Delsarte–Yudin bounds for 24 particles on the sphere S¹⁵ with the long-range repulsion −r

N = 24 classical particles lie on the unit sphere in ℝ¹⁶, and r is the chord between two. The energy E sums −r over all 276 pairs, and E₀ is its minimum.

Bounds are rounded outwards (lower ones down, upper ones up). Gaps come from the printed bounds.

With t = x·y = 1 − r²/2, a pair has f(t) = −(2 − 2t)^(1/2). The zonal polynomials of S¹⁵ are P₁ = t, P₂ = (16t² − 1)/15, P₃ = (6t³ − t)/5, P₄ = (120t⁴ − 36t² + 1)/85, … By the addition theorem, each structure factor S_k = 1 + (1/12) Σ_pairs P_k(t) is a sum of squares. For h = Σ c_k P_k,
E = 288 c₀ − 12 h(1) + Σ_pairs (f − h) + 12 Σ_(k≥1) c_k S_k,
so E₀ ≥ 288 c₀ − 12 h(1) if h ≤ f and c₁, c₂, … ≥ 0.

Where should h touch f? The uniform moments are ⟨t^j⟩ = 0, 1/16, 0, … If S₁ to S_m vanished, a particle's 23 partners would have Σ t^j = 24⟨t^j⟩ − 1 = −1, 1/2, −1, … up to j = m. Rule m, the Gauss or Radau quadrature for these sums, puts w partners at each root t of a polynomial. As f's derivatives are nonnegative, its Hermite interpolant there is an h ≤ f. Each has c_k ≥ 0, and proves E₀ ≥ 12 Σ w f. The last column is the rule's own 1 + Σ w P_(m+1)(t), which no real configuration can make negative. All entries are calculated from the unrounded t and w.
m | polynomial | t (w) | f(t) | lower bound | S_(m+1)
1 | 23t + 1 | −1/23 (23) | −1.445 | −398.718 | −0.49
2 | (t + 1)(44t + 1) | −1 (0.49), −0.023 (22.51) | −2.000, −1.430 | −398.073 | 0.61
At m = 3, 14t² + 30t + 1 has a root outside (−1, 1). Rule 2 has S₄ = 1.7, S₅ = 0.48, S₆ = 1.4, S₇ = 0.52, S₈ = 1.5, and nothing negative up to k = 14, so by duality those degrees add nothing.

For an explicit h of degree 2, round the nodes to −1, 0, 0 (doubled where h is tangent). Calculated unrounded and shown to 6 decimals, f's divided differences are
order 0: −2, −1.414214, −1.414214
order 1: 0.585786, 0.707107
order 2: 0.12132
h = −2 + 0.585786(t + 1) + 0.12132(t + 1)t
= −1.414214 + 0.707107t + 0.12132t²
= −1.406631 + 0.707107 P₁ + 0.113738 P₂.
Here f − h = (t + 1)t² f⁽³⁾(ξ)/6 ≥ 0, h(1) = −0.585786 and E₀ ≥ −398.09.

The best of 1000 numerical descents has, numerically, the same distances around every particle. Its pairs lie at t = −1/2 (×24), 0 (×252), where f = −1.732, −1.414. Its verified energy gives −398.073 ≤ E₀ ≤ −397.951. Random positions average −387.09, so the correlation energy (the amount that the upper bound saves) is 10.86. Relative to the correlation energy, the gap is 7.1% at degree 1 and 1.1% at 2.

Of the remaining gap of 0.122, Σ (f − h) supplies over 99.9% (all shares are uncertified, and from unrounded values). Here the trial's pairs are assigned to the relaxed optimum's nearest shell in t:
r | partners, relaxed | partners, trial | share of gap
1.430 | 22.5 | 23 | over 99.9%
2.000 | 0.49 | 0 | 0%
The S_k supply under 0.1%. Forbidding P_k at degree 2 adds the last column to the relative gap. A 0 means zero within the solvers' tolerance.
k | c_k | loss
1 | 0.705 | 1400%
2 | 0.111 | 5.9%
In every row, the relaxed S_k, trial S_k and share of gap are 0.

No slack term can exceed the gap, so a ground state has every r ≥ 0.67 (by interval bounds on the last f − h; the trial's least is 1.414) and S₁ ≤ 0.122/(12c₁) ≤ 0.015, or |Σx| ≤ 0.60.